The mixture A₁₀B₆ in a one-dimensional trap, with contact forces

Ten bosons A of mass 1 and six bosons B of mass 2 move in ℝ, each with p²/2m + ½mx² (ħ = ω = 1). A pair at distance r has V = 0.1δ(r) for AA, V = −0.2δ(r) for AB and V = −0.2δ(r) for BB. E is the ground-state energy.

Bounds, including those on the pairs' levels, are rounded outwards (lower ones down, upper ones up). The gap and percentages come from the printed numbers.

The total mass is 10 + 12 = 22. Post's identity makes H − 1/2 a sum of pair terms ½wp² + ½kr² + V, with k = mm′/22 and w = (m + m′)²/(22mm′). For gδ(r) the lowest level is η√(wk), where 2Γ(¾ − η/2)/Γ(¼ − η/2) = −γ and γ = g/(w³k)^¼.
pair | number | k | w | √(wk) | γ | η | level ≥
AA | 45 | 1/22 | 2/11 | 0.09091 | 0.7778 | 0.8292 | 0.0753
AB | 60 | 1/11 | 9/44 | 0.1364 | −1.19753 | −0.5904 | −0.0806
BB | 15 | 2/11 | 2/11 | 0.1818 | −1.100 | −0.4640 | −0.0844
So E ≥ 0.5 + 45 × 0.0753 − 60 × 0.0806 − 15 × 0.0844 = −2.2135.

The internal kinetic energy of A₁₀ and B₆ can be reshared, since any normalized mix of pᵢ − P/N, pⱼ − P′/N′ and two species' relative momentum is conjugate to r, with P and P′ their total momenta. A share s from N bosons of total mass M gives like pairs w = 4s/M, and n unlike pairs √w = Σ√(s(N − 1)²/Mn) + √((M + M′)²/22MM′n). A gives 0.15 (was 5/11) to AA and 0.85 (was 6/11) to AB; B gives 0.42 (was 5/11) to AB and 0.58 (was 6/11) to BB (20 ms to optimize).
pair | w, rounded down | √(wk) | γ | η | level ≥
AA | 0.15 × 2/5 ≥ 0.060000 | 0.05222 | 1.786 | 1.0527 | 0.0549
AB | [√(0.85 × 27/200) + √(0.42 × 5/144) + √(11/3600)]² ≥ 0.26500 | 0.1552 | −0.9862 | −0.3262 | −0.0507
BB | 0.58 × 1/3 ≥ 0.19333 | 0.1875 | −1.0505 | −0.4029 | −0.0756
Now E ≥ 0.5 + 45 × 0.0549 − 60 × 0.0507 − 15 × 0.0756 = −1.2055.

From above take exp(−½Σar²), with a = 0.031 for AA, 0.17 for AB and 0.39 for BB. A pair has ⟨r²⟩ = (1/2)R and ⟨δ⟩ = 1/√(πR), where R is its resistance in a network of conductances a. Modes within A have stiffness 10 × 0.031 + 6 × 0.17 = 1.33 and within B have stiffness 10 × 0.17 + 6 × 0.39 = 4.04. Energies are rounded up.
pair | R | (1/4)a(1/m + 1/m′) | (1/4)kR | ⟨V⟩ | all such pairs
AA | 2/1.33 ≈ 1.504 | 0.0155 | 0.0171 | 0.0461 | 3.5415
AB | (9/10)/1.33 + (5/6)/4.04 + 1/10.20 ≈ 0.9810 | 0.0638 | 0.0223 | −0.1139 | −1.6680
BB | 2/4.04 ≈ 0.49505 | 0.0975 | 0.0226 | −0.1603 | −0.6030
With the centre of mass, E ≤ 1.7705.

So −1.2055 ≤ E ≤ 1.7705. The gap 2.9760 is 26% of the trial state's Σ|⟨V⟩| = 11.3, and resharing closed 25% of Post's. Gaussians of the unrounded widths overshoot the reshared levels by totals of 0.8224 for AA, 1.5980 for AB and 0.5330 for BB, leaving 0.0226 for the trial state's extra kinetic energy and rounding. Attraction wins, as E is below the free 8. Without the trap this state has internal energy −1.176 or less, so some of the atoms bind by themselves.

Changing only AB gives:
V for AB | A's share to AB | Post | reshared | upper
0.2δ(r) | 0.61 | 10.320 | 10.701 | 12.848
−0.1δ(r) | 0.75 | 3.198 | 3.552 | 4.978
−0.4δ(r) | 0.941 | −20.508 | −14.494 | −6.213